An exciton in a dielectric quantum well

Both carriers lie in the midplane of a slab of width L = 0.25, with 3/2 times its surroundings' permittivity, so v = 1/r + 2Σ 0.2ⁿ/√(r² + 0.0625n²) over n ≥ 1. In excitonic units the relative motion in the continuum plane has H = −½∇² + V, with V = −v. Enclose E, the lowest level with angular momentum m = 0.

Bounds are rounded outwards (lower ones down, upper ones up), and coefficients so as to lower each tangent and raise the parabola. Gaps and percentages come from the printed numbers.

Near 0, v ≈ 1/r + 1.785, and far out v ≈ 1.5/r − (15/512)/r³. Since V ≥ −1.5/r, the Coulomb level with no nodes, n = 1/2, gives E ≥ −1.5²/(2·0.5²) = −9/2. V is convex in 1/r, so it lies above its tangent at r = 0.22, −0.823 − 1.121/r. Hence E ≥ −0.823 − 1.121²/(2·0.5²) ≥ −3.337. V is concave in r², so it lies below the parabola −3.066 + 2.016r² that touches at r = 0.7. Its frequency is ω = √4.032, so E ≤ −3.066 + ω ≤ −1.058.

The positive function ψ = (r + 0.36)^(0.1728) exp(−2.48r) has
  Hψ/ψ = V − 3.0752 + 1/r + 0.668544/(r + 0.36) + 0.07147008/(r + 0.36)².
Interval arithmetic shows that this exceeds −3.1 everywhere, so by Barta's theorem E does too.
Some values, each from the unrounded v:
r | r·v | V | tangent | parabola | Hψ/ψ
0.01 | 1.02 | −102 | −113 | −3.07 | −2.53
0.04 | 1.07 | −26.8 | −28.8 | −3.06 | −2.72
0.1 | 1.17 | −11.7 | −12.0 | −3.05 | −2.95
0.2 | 1.28 | −6.42 | −6.43 | −2.99 | −3.08
0.3 | 1.36 | −4.52 | −4.56 | −2.88 | −3.08
0.4 | 1.40 | −3.50 | −3.63 | −2.74 | −3.07
0.7 | 1.45 | −2.08 | −2.42 | −2.08 | −3.03
1 | 1.48 | −1.48 | −1.94 | −1.05 | −3.02
2 | 1.49 | −0.747 | −1.38 | 5.00 | −3.03

Temple's E ≥ ⟨H⟩ − variance/(ρ − ⟨H⟩) needs a floor ρ under all but one level of m = 0. The tangent at r = 1.6, with n = 3/2, gives −0.0124 − 1.47²/(2·1.5²) ≥ −0.4926. That is used as ρ. The trial φ = (1 + r)exp(−3r) has Hφ = (−1 − 4.5r)exp(−3r) + (V + 1/r)φ, so ⟨H⟩ ≈ 2.5909 − 5.6241 = −3.0332, the first term being kinetic, with variance 0.00716. Subtracting 0.00716/2.54 gives E ≥ −3.037.

Lehmann's and Ritz's bounds from (1 + (α − 2)r)exp(−αr), with a geometric sequence of α chosen afresh in each row. The moments (uncertified) are Ritz's, and the variance is that of the mixture with the highest Temple bound. Gaps are relative to the binding at the best upper bound.
functions | first α | ratio | ⟨r⟩ | ⟨v⟩ | variance | lower | upper | gap/binding | seconds, given the α
1 | 3 | – | 0.424 | 5.62 | 0.0072 | −3.0361 | −3.0332 | 9.6e-4 | 0.06
2 | 1.7 | 2 | 0.437 | 5.52 | 8.1e-4 | −3.03543 | −3.03511 | 1.1e-4 | 0.03
3 | 2.8 | 2 | 0.436 | 5.53 | 1.5e-4 | −3.035222 | −3.035161 | 2.0e-5 | 0.03
5 | 2 | 1.5 | 0.437 | 5.52 | 3.0e-5 | −3.0351986 | −3.0351954 | 1.1e-6 | 0.03

So −3.0351986 ≤ E ≤ −3.0351954. Half of the variance comes from r < 1.1 with one function, and from r < 2.0 with 5. Relative to the binding energy, the earlier lower bounds fall short of the best upper one by 48% (Coulomb), 9.9% (tangent) and 2.1% (Barta).

Some low levels:
m, level | tangent | parabola | lower | upper
0, 1 | −3.337 | −1.058 | −3.0352 | −3.0351
1, 1 | −0.4926 | −0.278 | −0.4826 | −0.4825
0, 2 | −0.4926 | −0.1247 | −0.4371 | −0.4370
2, 1 | −0.1799 | −0.1247 | −0.1793 | −0.1792
1, 2 | −0.1799 | −0.07 | −0.1764 | −0.1763
0, 3 | −0.1799 | −0.0449 | −0.1661 | −0.1660
So 2p lies at least 0.0454 below 2s, with which 1/r makes it degenerate. The first two s levels' upper bounds give binding energies in the ratio 6.9, against 9 for 1/r.